Bounds on the spin states of a tetrahedral d⁵ complex

The cluster has eight orbitals and 11 electrons, with model parameters in eV:
- ion A: orbitals xz, yz, xy, z² and x²−y² at ε = −15.6, with xz, yz and xy raised by 1.5; U = 5, J = 0.8
- ligand L: orbitals xz, yz and xy at ε = 0; no interaction
Each atom has Σ εᵢnᵢ + U Σ nᵢ↑nᵢ↓, plus Kanamori's (U − 5J/2)nᵢnⱼ − 2J Sᵢ·Sⱼ + J(c†ᵢ↑c†ᵢ↓cⱼ↓cⱼ↑ + h.c.) for each pair of its orbitals. The hopping −t Σσ (c†ᵢσ cⱼσ + h.c.) has t = 1 for A(xz)–L(xz), A(yz)–L(yz) and A(xy)–L(xy). Ligand orbitals are named after the d orbitals whose symmetry they share.

E(S) is this finite model's lowest energy with total spin S, measured from −47.5 eV, the rounded minimum without hopping. Which spin is lowest, and how much of the Hilbert space does a proof need?

Bounds are rounded outwards (lower ones down, upper ones up, after a tiny safety margin that can shift even round values). Unless stated otherwise, differences and percentages come from the printed numbers, and those marked ≤ are rounded up.

Write n(s) for an atom with n electrons and spin s. The atomic multiplets used below are
- A: 5(5/2) at −47.5; 5(3/2) at −44.4; 5(1/2) at −43.039; 6(2) at −44.5 and −43; 6(1) at −42.311, −41.3 and −40.178; 6(0) at −40.711; 7(3/2) at −38.9 and −37.4; 7(1/2) at −36.5 and −35.593
- L: 0 for any filling

Sort the states of spin S into classes by the multiplet on each atom. If a state's parts have lengths xₖ, then ⟨H⟩ ≥ Σ fₖxₖ² − 2Σ τₖₗxₖxₗ, where fₖ is class k's atomic energy and τₖₗ, for l < k, is the norm of the hopping between two classes. So this comparison matrix's lowest eigenvalue bounds E(S) from below. H also conserves the parity of the electron count in each of {A(xz), L(xz)}, {A(yz), L(yz)}, {A(xy), L(xy)}, A(z²) and A(x²−y²), so each parity sector can have its own matrix, and E(S) is at least the least of their bounds. Numerically a lowest state lies in (odd, even, even, even, even) for S = 1/2, (odd, odd, even, odd, even) for S = 3/2 and (odd, odd, odd, odd, odd) for S = 5/2. There the matrix has 33 classes for S = 1/2, 15 classes for S = 3/2 and four classes for S = 5/2, of which the table lists the main ones.

class | A L | f | τ to earlier rows, S = 1/2 | τ to earlier rows, S = 3/2 | τ to earlier rows, S = 5/2 | x² at the bound, S = 5/2 | true weight
1 | 5(5/2) 6(0) | 0 | no such state | no such state | – | 0.882 | 0.882
2 | 6(2) 5(1/2) | 3 | no such state | – | no such state | – | –
3 | 5(3/2) 6(0) | 3.1 | no such state | 1.08 to 2 | no such state | – | –
4 | 5(1/2) 6(0) | 4.461 | – | no such state | no such state | – | –
5 | 6(2) 5(1/2) | 4.5 | no such state | no such state | 1.73 to 1 | 0.115 | 0.115
6 | 6(1) 5(1/2) | 5.189 | 1.68 to 4 | no such state | no such state | – | –
7 | 6(1) 5(1/2) | 6.2 | no such state | 1.28 to 3 | no such state | – | –
8 | 6(0) 5(1/2) | 6.789 | 1.25 to 4 | no such state | no such state | – | –
9 | 6(1) 5(1/2) | 7.322 | no such state | 1.03 to 3 | no such state | – | –
10 | 7(3/2) 4(1) | 8.6 | 1.57 to 6 | no such state | no such state | – | –
11 | 7(3/2) 4(0) | 10.1 | no such state | 1.58 to 2, 1.00 to 7, 0.798 to 9 | no such state | – | –
12 | 7(1/2) 4(0) | 11 | 1.32 to 6, 1.13 to 8 | no such state | no such state | – | –
13 | 7(1/2) 4(1) | 11 | 0.590 to 6, 1.77 to 8 | no such state | no such state | – | –
14 | 7(1/2) 4(0) | 11.907 | 1.10 to 6, 0.731 to 8 | no such state | no such state | – | –
the rest | … | … | … | … | … | 0.003 | 0.003

With their entries unrounded, the whole matrices' lowest eigenvalues are at least 2.1936, 1.2989 and −0.6257. Next, keep all states below a cut in f. Alone they give an upper bound. Keeping their coupling to the rest, whose own block is replaced by floors from its comparison matrix, gives a lower bound. For S = 5/2 the cuts keep 1, 16, 19 and 46 of 56 states. The last row is a verified diagonalization, and the others took 4.8 s in all.

method | E(1/2) | E(3/2) | E(5/2)
classes by charge alone | ≥ 1.916 | ≥ 0.609 | ≥ −0.872
classes by multiplet | ≥ 2.105 | ≥ 1.273 | ≥ −0.626
classes by multiplet and parity | ≥ 2.193 | ≥ 1.298 | ≥ −0.626
cut at 1 eV | ≥ 2.193 | ≥ 1.298 | [−0.626, 0.001]
cut at 6 eV | [2.193, 3.105] | [1.298, 1.965] | [−0.626, −0.589]
cut at 10 eV | [2.284, 2.661] | [1.370, 1.660] | [−0.626, −0.589]
cut at 16 eV | [2.359, 2.399] | [1.391, 1.404] | [−0.626, −0.625]
all states | [2.3665, 2.3666] | [1.3940, 1.3941] | [−0.6257, −0.6256]

For S = 5/2 the multiplet bound in the sector shown is tight to 10⁻⁶ eV before rounding. The ground state is a sextet, and the quartet is 2019.6 to 2019.8 meV higher. Given its upper bound, the rows down to classes by charge alone already exclude the other spins shown.

With every hopping scaled, the bound by multiplet and parity and a numerical eigenvector give these brackets.

factor | E(1/2) | E(3/2) | E(5/2) | width/|E(5/2)|
0.25 | [4.2155, 4.2184] | [2.7355, 2.7372] | [−0.04149, −0.04148] | ≤0.03%
0.5 | [3.683, 3.708] | [2.343, 2.357] | [−0.16381, −0.16380] | ≤0.01%
1.5 | [0.296, 0.774] | [−0.059, 0.218] | [−1.32136, −1.32135] | ≤0.01%
2 | [−1.892, −0.986] | [−1.659, −1.118] | [−2.18843, −2.18842] | ≤0.01%